Certifying the spin gap of a C₁₂H₈ hydrocarbon with one square, one pentagon and one hexagon in the Pariser–Parr–Pople model

The molecule is C₁₂H₈, with the SMILES C=C1C=C2C(=C1)c1ccccc12. Its 12 carbons, numbered in that order, have one π orbital each, and the 14 bonds are 1–2–3–4–5–6, 7–8–9–10–11–12, 2–6, 4–12, 5–7 and 7–12. The Hamiltonian is H = −t Σ hᵢⱼ + U Σ nᵢ↑nᵢ↓ + Σ Vᵢⱼ(nᵢ − 1)(nⱼ − 1), where hᵢⱼ = Σσ (c†ᵢσ cⱼσ + h.c.) hops along a bond. Here t = 2.4 eV and U = 11.26 eV. The geometry is idealized as flat, with bonds of 1.4 Å, regular rings and radial bonds from the rings. The last sum has each pair of atoms once. At r Å apart, Vᵢⱼ is Ohno's form U/√(1 + (Ur/14.4)²) rounded to 0.01 eV, which at the shortest distances gives 7.59 eV at 1.40 Å, 6.11 eV at 1.98 Å and 5.54 eV at 2.265 Å.

For 12 π electrons in this finite lattice model, E(S) is the lowest energy with total spin S. Which spin lies lowest, and by how much?

Bounds are rounded outwards (lower ones down, upper ones up). Gaps and ratios come from the rounded numbers.

The Hückel levels are −6.1551, −4.4810, −3.2743, −2.8082, −1.4833, −1.1673, 0.7346, 1.6533, 2.6174, 3.8833, 4.5257 and 5.9549 eV, so 12 free electrons close a shell below a gap of 1.9019 eV. Atom by atom, the frontier orbitals are (0.48, 0.23, −0.18, −0.32, −0.32, −0.18, 0.35, 0.14, −0.28, −0.28, 0.14, 0.35) at −1.1673 eV and (0.68, −0.21, −0.31, 0.30, 0.30, −0.31, −0.09, −0.19, 0.14, 0.14, −0.19, −0.09) at 0.7346 eV. The odd ring on atoms 2, 3, 4, 5 and 6 puts the graph outside Lieb's theorem. The table has the first four of the seven possible spins.

S | multiplets | free electrons | E(S) ≤ (Lanczos vector)
0 | 226,512 | −38.74 | −28.024
1 | 382,239 | −36.84 | −26.453
2 | 196,625 | −33.70 | −24.131
3 | 44,044 | −28.27 | −20.069

The trial states suggest Δ = E(1) − E(0) ≈ 1.571 eV, but a positive lower bound on Δ needs a lower bound on E(1) above −28.024 eV. We minimize ⟨H⟩ over moments for which ⟨A†B⟩ is a positive semidefinite matrix, and verify the dual solution in interval arithmetic. The sector enters as ⟨A†Z⟩ = 0 for Z = Σnᵢ − 12 and the total Sᶻ − S and S⁺, which annihilate a multiplet's top state. Moments are averaged over the symmetry (3↔6, 4↔5, 7↔12, 8↔11, 9↔10). Rung 0 draws A and B from 1, cᵢσ, nᵢ, nᵢ↑nᵢ↓, cᵢ↑cᵢ↓ and the spins Sᵢ, and each later rung adds a family, all together with adjoints, spin-rotated images and i ↔ j.

rung | added | moments | seconds | E(0) ≥ | E(1) ≥ | Δ ≥ | Δ ≤
0 | – | 261 and 474 | 0.5 | −38.645 | −36.624 | −8.600 | 12.192
1 | nᵢ↓cᵢ↑ on the 12 atoms | 364 and 680 | 0.7 | −33.290 | −32.178 | −4.154 | 6.837
2 | c†ᵢσ cⱼσ′ and cᵢσ cⱼσ′ on the 14 bonds | 914 and 2132 | 11 | −30.467 | −29.197 | −1.173 | 4.014
3 | Sᶻᵢcⱼ↑ + S⁻ᵢcⱼ↓ on the 14 bonds | 1339 and 2982 | 22 | −29.862 | −28.645 | −0.621 | 3.409
4 | nᵢcⱼ↑ on the 14 bonds | 2051 and 4429 | 58 | −29.209 | −28.097 | −0.073 | 2.756

No rung proves Δ > 0: the last leaves 1.644 eV between the bounds on E(1), which is 1.0 times the expected gap. The differences of each rung's two lower bounds, 1.112, 1.270, 1.217 and 1.112 eV from rung 1 on, are only estimates. At rung 2, a rotation-invariant mixture with only ⟨S²⟩ ≥ 2 has 914 moments and gives E(1) ≥ −30.393 eV, a loss of 1.196 eV. Keeping Sᶻ = 1 but dropping the condition on S⁺ gives −29.232 eV, a loss of 0.035 eV.

Some uncertified moments at rung 4, beside the symmetry-averaged trial states', are:

moment | S = 0, optimum | S = 0, trial | S = 1, optimum | S = 1, trial
⟨Sᶻ₁⟩ | 0.000 | 0.000 | 0.328 | 0.417
⟨Sᶻ₂⟩ | 0.000 | 0.000 | 0.002 | 0.064
⟨Sᶻ₃⟩ | 0.000 | 0.000 | 0.121 | 0.034
⟨Sᶻ₄⟩ | 0.000 | 0.000 | 0.079 | 0.143
⟨Sᶻ₇⟩ | 0.000 | 0.000 | 0.048 | 0.035
⟨Sᶻ₈⟩ | 0.000 | 0.000 | 0.042 | 0.020
⟨Sᶻ₉⟩ | 0.000 | 0.000 | 0.045 | 0.027
⟨h₁₂⟩ | 1.385 | 1.538 | 1.005 | 0.711
⟨h₂₃⟩ | 0.885 | 0.757 | 1.047 | 1.121
⟨h₃₄⟩ | 1.409 | 1.554 | 1.108 | 1.202
⟨h₄₅⟩ | 0.717 | 0.605 | 0.832 | 0.533
⟨h₄,₁₂⟩ | 0.742 | 0.616 | 0.807 | 0.804
⟨h₇₈⟩ | 1.213 | 1.234 | 1.182 | 1.158
⟨h₇,₁₂⟩ | 1.003 | 1.090 | 0.897 | 0.961
⟨h₈₉⟩ | 1.266 | 1.280 | 1.226 | 1.320
electrons per orbital at −1.4833 | 1.820 | 1.911 | 1.549 | 1.872
electrons per orbital at −1.1673 | 1.784 | 1.845 | 1.388 | 1.111
electrons per orbital at 0.7346 | 0.301 | 0.185 | 0.826 | 0.940
electrons per orbital at 1.6533 | 0.105 | 0.088 | 0.229 | 0.126

For the plain Hubbard model on the same graph, in units of t, the first rungs give these lower bounds on Δ.

model | E(0) ≤ | E(1) ≤ | difference | rung 1 | rung 2
Hubbard, U = 1t | −13.346 | −12.684 | 0.662 | 0.370 | 0.374
Hubbard, U = 2t | −10.987 | −10.410 | 0.577 | −0.160 | −0.143
Hubbard, U = 4t | −7.550 | −7.169 | 0.381 | −0.933 | −0.890